Ground-state phase diagram of the hard-core lattice gas on the honeycomb lattice

The infinite honeycomb lattice consists of the integer points (x, y) with x − y not divisible by 3, with metric R² = x² + xy + y². Each site has an occupation n = 0 or 1, and H = Σ V nᵢnⱼ − Σ μ nᵢ, counting each pair once, with couplings labelled by symmetry class. No two particles may form a pair of class 1, 2, 3, 4, 5 or 6.

class | R² | example | pairs per site
1 | 1 | (1,0) to (0,1) | 3/2
2 | 3 | (2,0) to (0,1) | 3
3 | 4 | (−1,0) to (1,0) | 3/2
4 | 7 | (−2,0) to (0,1) | 3
5 | 9 | (−2,0) to (1,0) | 3
6 | 12 | (−2,0) to (0,2) | 3
7 | 13 | (4,0) to (0,1) | 3
8 | 16 | (−2,0) to (2,0) | 3/2
10 | 21 | (1,0) to (0,5) | 6

Bound the ground-state energy per site, E₀, for all real V₇, V₈, V₁₀ and μ.

With spatial averages θ = ⟨n⟩ and P = ⟨nᵢnⱼ⟩, the energy per site is E = −μθ + 3V₇P₇ + (3/2)V₈P₈ + 6V₁₀P₁₀. An inequality that holds in every state of a small cluster can be averaged over all the cluster's symmetry images. That makes it a linear constraint on these moments in any configuration, periodic or not. Below, a, b, c, … are the values on a cluster's sites, in order, and brackets give the classes of their pairs.

On the 4-site cluster a (1,−1), b (1,0), c (5,0), d (0,1) [ab, ad, bd excluded; bc in class 8; ac, cd in 10], the integer N = a+b−c+d has ⟨N⟩ = 2θ and ⟨N²⟩ = 4θ − 2P₈ − 4P₁₀, so N(N−1) ≥ 0 gives L₁ = θ − P₈ − 2P₁₀ ≥ 0.
On the 5-site cluster a (1,0), b (2,0), c (−3,1), d (0,2), e (1,2) [ab, ad, ae, bd, be, de excluded; ac, cd in 7; bc, ce in 10], L₂ = ⟨c(1−a)(1−b)(1−d)(1−e)⟩ = θ − 2P₇ − 2P₁₀ ≥ 0.
On a (0,−1), b (4,−1), c (−1,0), d (4,0), e (−1,1), f (3,1), g (0,2), k (1,2), l (−1,3), m (1,3), add these lines, whose means follow the arrows:
  a + b → 2θ
  −(ak + al + bg + bm) → −4P₇
  −2ab → −2P₈
  am + bl − (ad + bc) → 0, in class 10
  cm + dl − (af + be) → 0, in a further class 9, with R² = 19
Over 32 allowed states the least sum is 0, so L₃ = θ − 2P₇ − P₈ ≥ 0.
On a (0,−2), b (2,−2), c (0,−1), d (1,−1), e (−2,0), f (−1,0), g (1,0), k (2,0), l (−1,1), m (0,1), o (−2,2), p (0,2) [63 pairs excluded; ap, bo, ek in 8], N = a+b+c+d+e+f+g+k+l+m+o+p has ⟨N⟩ = 12θ and ⟨N²⟩ = 12θ + 6P₈, so (N−1)(N−2) ≥ 0 gives L₄ = 1 − 12θ + 3P₈ ≥ 0.
On a (0,−2), b (2,−2), c (3,−2), d (0,−1), e (1,−1), f (3,−1), g (−2,0), k (−1,0), l (1,0), m (2,0), o (−1,1), p (0,1), r (2,1), s (−2,2), t (0,2), u (1,2), add:
  g − (a + b + c + d + e + f + k + l + m + o + p + r + s + t + u) → −14θ
  af + bu + co + ct + du + fk + kr + rs → 8P₇
  at + bs − gm → P₈
  au + cs − (fg + gr) → 0, in class 10
  ar + fs − (cg + gu) → 0, in class 9
Over 36 allowed states the least sum is −1, so L₅ = 1 − 14θ + 8P₇ + P₈ ≥ 0.
On a (2,−2), b (3,−2), c (0,−1), d (1,−1), e (3,−1), f (4,−1), g (−1,0), k (1,0), l (2,0), m (4,0), o (0,1), p (2,1), r (3,1), s (0,2), t (1,2), u (3,2), v (1,3), w (2,3), β (−1,4), γ (0,4), add:
  −(d + v) − 2(a + b + e + f + k + l + m + o + p + r + s + t + u + w) → −30θ
  2(ar + at + bs + ew + fs + kw + mo + ou) + dm + fv → 18P₇
  2bu − 2gβ → 0, in class 8
  2(au + bw + cm + eβ + fg + fγ + gr + mβ) + av + dw → 18P₁₀
  bv + du − (dβ + gv) → 0, in class 9
  2aw − 2cγ → 0, in a further class 11, with R² = 25
Over 92 allowed states the least sum is −2, so L₆ = 1 − 15θ + 9P₇ + 9P₁₀ ≥ 0.
On a (2,−2), b (3,−2), c (0,−1), d (1,−1), e (3,−1), f (4,−1), g (−1,0), k (1,0), l (2,0), m (4,0), o (−1,1), p (0,1), r (2,1), s (3,1), t (−2,2), u (0,2), v (1,2), w (3,2), β (1,3), γ (2,3), ζ (0,4), add:
  −(c + g + w + γ) − 2(a + b + d + e + f + k + l + m + p + r + s + u + v) → −30θ
  2(as + av + bu + dm + eg + eγ + fu + mp) + bo + cv + fβ + gr + kγ + pw − (oζ + tβ) → 20P₇
  at + bw + cf + mζ → 4P₈
  aw + bt + bγ + cm + dγ + fg + fζ + gs − (cβ + gζ + ow + tγ) → 4P₁₀
  cs + dw − (gβ + oγ) → 0, in class 9
  aγ + gm − (cζ + tw) → 0, in class 11
Over 105 allowed states the least sum is −2, so L₇ = 1 − 15θ + 10P₇ + 2P₈ + 2P₁₀ ≥ 0.
On the sites of L₇, add:
  −(a + b + d + e + f + g + k + l + m + p + r + s + u + v + γ) → −15θ
  as + av + bo + bu + dm + eg + eγ + fu + fβ + gr + kγ + mp → 12P₇
  aw + bt + bγ + cm + dγ + fg + fζ + gs − (cβ + ow) → 6P₁₀
  aγ + gm − (cζ + tw) → 0, in class 11
  gγ − cw → 0, in a further class 12, with R² = 27
Over 105 allowed states the least sum is −1, so L₈ = 1 − 15θ + 12P₇ + 6P₁₀ ≥ 0.
On a (2,−2), b (3,−2), c (0,−1), d (1,−1), e (3,−1), f (4,−1), g (−1,0), k (1,0), l (2,0), m (4,0), o (−1,1), p (0,1), r (2,1), s (3,1), t (0,2), u (1,2), v (3,2), w (−1,3), β (1,3), γ (2,3), ζ (−1,4), η (0,4), add:
  f + g + m + ζ − 2(a + d + e + k + l + o + p + r + s + t + u + w + β + γ) → −24θ
  2(as + au + eγ + kγ) − (dm + eg + ft + fβ + gr + lζ + mp + sζ) → 0, in class 7
  2(dβ + ew + os) − 2bv − 3(cf + mη) − 4gζ → −6P₈
  3(cβ + dη + eζ + gs) + 2(aβ + bw + dγ + fw + mo + ov) → 24P₁₀
  2(aw + oγ) − (dζ + fo + gβ + mw) → 0, in class 9
  2aγ − (fζ + gm) → 0, in class 11
Over 118 allowed states the least sum is −2, so L₉ = 1 − 12θ − 3P₈ + 12P₁₀ ≥ 0.
On a (2,−2), b (3,−2), c (0,−1), d (1,−1), e (3,−1), f (4,−1), g (−1,0), k (1,0), l (2,0), m (4,0), o (−1,1), p (0,1), r (2,1), s (3,1), t (−2,2), u (0,2), v (1,2), w (3,2), β (−2,3), γ (−1,3), ζ (1,3), η (2,3), κ (−1,4), ξ (0,4), add:
  −2(a + b + c + d + e + f + g + m + o + s + t + w + β + γ + ζ + η + κ + ξ) − 4(k + l + p + r + u + v) → −60θ
  2(av + bu + cv + fu + gr + kη + kξ + lβ + lκ + mp + pw + rt) + as + bo + cγ + dm + dβ + eg + eη + fζ + oξ + sκ + tζ + wγ → 36P₇
  at + bw + cf + gκ + mξ + βη → 6P₈
  aw + aβ + bt + bη + cm + cκ + fg + fξ + gξ + mκ + tη + wβ → 12P₁₀
Over 158 allowed states the least sum is −4, so L₁₀ = 2 − 30θ + 18P₇ + 3P₈ + 6P₁₀ ≥ 0.

These, with the obvious P₇ ≥ 0, P₈ ≥ 0 and P₁₀ ≥ 0, enclose a polytope with 11 vertices. As E is linear, its least value at a vertex bounds E₀ from below.

vertex | k with Lₖ = 0 | θ | P₇ | P₈ | P₁₀ | E
I | 1, 2, 3 | 0 | 0 | 0 | 0 | 0
II | 1, 2, 5, 7 | 1/14 | 0 | 0 | 1/28 | (3V₁₀ − μ)/14
III | 2, 3, 4, 5, 9, 10 | 1/11 | 1/33 | 1/33 | 1/66 | (2V₇ + V₈ + 2V₁₀ − 2μ)/22
IV | 2, 3, 4, 9 | 1/12 | 1/24 | 0 | 0 | (3V₇ − 2μ)/24
V | 4, 6, 9, 10 | 1/12 | 1/36 | 0 | 0 | (V₇ − μ)/12
VI | 1, 3, 5, 6, 8, 9, 10 | 1/12 | 1/72 | 1/18 | 1/72 | (V₇ + 2V₈ + 2V₁₀ − 2μ)/24
VII | 6, 7, 8, 10 | 1/15 | 0 | 0 | 0 | −μ/15
VIII | 1, 5, 7, 8, 10 | 2/27 | 0 | 1/27 | 1/54 | (3V₈ + 6V₁₀ − 4μ)/54
IX | 1, 2, 3, 5 | 2/23 | 1/46 | 1/23 | 1/46 | (3V₇ + 3V₈ + 6V₁₀ − 4μ)/46
X | 2, 4, 5, 7, 10 | 1/12 | 1/48 | 0 | 1/48 | (3V₇ + 6V₁₀ − 4μ)/48
XI | 1, 3, 6, 8, 9 | 1/15 | 0 | 1/15 | 0 | (3V₈ − 2μ)/30

Periodic structures realize these:
I: the empty lattice.
II: particles only where 4x − y ≡ 1 mod 21 (14-site √7×√7 cell).
III: particles only where 4x − y ≡ 1, 17 mod 33 (22-site cell).
IV: particles only where 2x + 7y ≡ 1, 14 mod 36 (24-site cell).
V: particles only at (4,0), (0,1), with periods (3,3), (6,−6) (24-site cell).
VI: particles only where 4x − y ≡ 1, 17 mod 36 (24-site cell).
VII: particles only where 7x − y ≡ 1, 20 mod 45 (30-site cell).
VIII: particles only at (4,−3), (0,1), (5,1), (0,5), with periods (9,0), (0,9) (54-site 3√3×3√3 cell).

No structure was found for IX, X or XI, so the bounds do not meet everywhere. At μ = 0, V₇ = 0, V₈ = −1, V₁₀ = 0, for example, XI and VI give −1/10 ≤ E₀ ≤ −1/12, a gap of 20% of the range of the realized vertices' energies, −1/12 to 0. A structure found away from the vertices narrows this gap. A realized vertex is a ground state wherever no adjacent vertex (in brackets) is lower, for example:
VI: 13V₇ + 2V₁₀ ≥ 10V₈ + 2μ (III), V₇ ≥ 2V₈ + 2V₁₀ (V), 2μ ≥ 5V₇ + 10V₈ + 10V₁₀ (VII), 6V₁₀ + 2μ ≥ 9V₇ + 6V₈ (VIII), 13V₇ + 26V₁₀ ≥ 10V₈ + 2μ (IX), 2V₈ + 2μ ≥ 5V₇ + 10V₁₀ (XI).
VII: μ ≥ 0 (I), 45V₁₀ ≥ μ (II), 5V₇ ≥ μ (V), 5V₇ + 10V₈ + 10V₁₀ ≥ 2μ (VI), 15V₈ + 30V₁₀ ≥ 2μ (VIII), 15V₇ + 30V₁₀ ≥ 4μ (X), V₈ ≥ 0 (XI).
VIII: 39V₁₀ + μ ≥ 21V₈ (II), 9V₇ + 6V₈ ≥ 6V₁₀ + 2μ (VI), 2μ ≥ 15V₈ + 30V₁₀ (VII), 27V₇ + 6V₁₀ ≥ 24V₈ + 4μ (X), 6V₈ + μ ≥ 15V₁₀ (XI).

The last table starts from the box in which each moment has its own range, and admits the Lₖ by cluster size. It counts the region's vertices and those that a structure realizes. The searches whose results were kept took 0.4 s, with candidate clusters and inequalities already listed.

inequalities | vertices | realized | relative volume
none | 16 | 1 | 1770000
up to 4 sites | 8 | 1 | 147000
up to 5 sites | 6 | 1 | 36800
up to 10 sites | 6 | 1 | 27600
up to 12 sites | 6 | 2 | 1.86
up to 16 sites | 10 | 4 | 1.13
up to 20 sites | 15 | 7 | 1.05
up to 21 sites | 16 | 8 | 1.02
up to 22 sites | 14 | 8 | 1.01
up to 24 sites | 11 | 8 | 1.00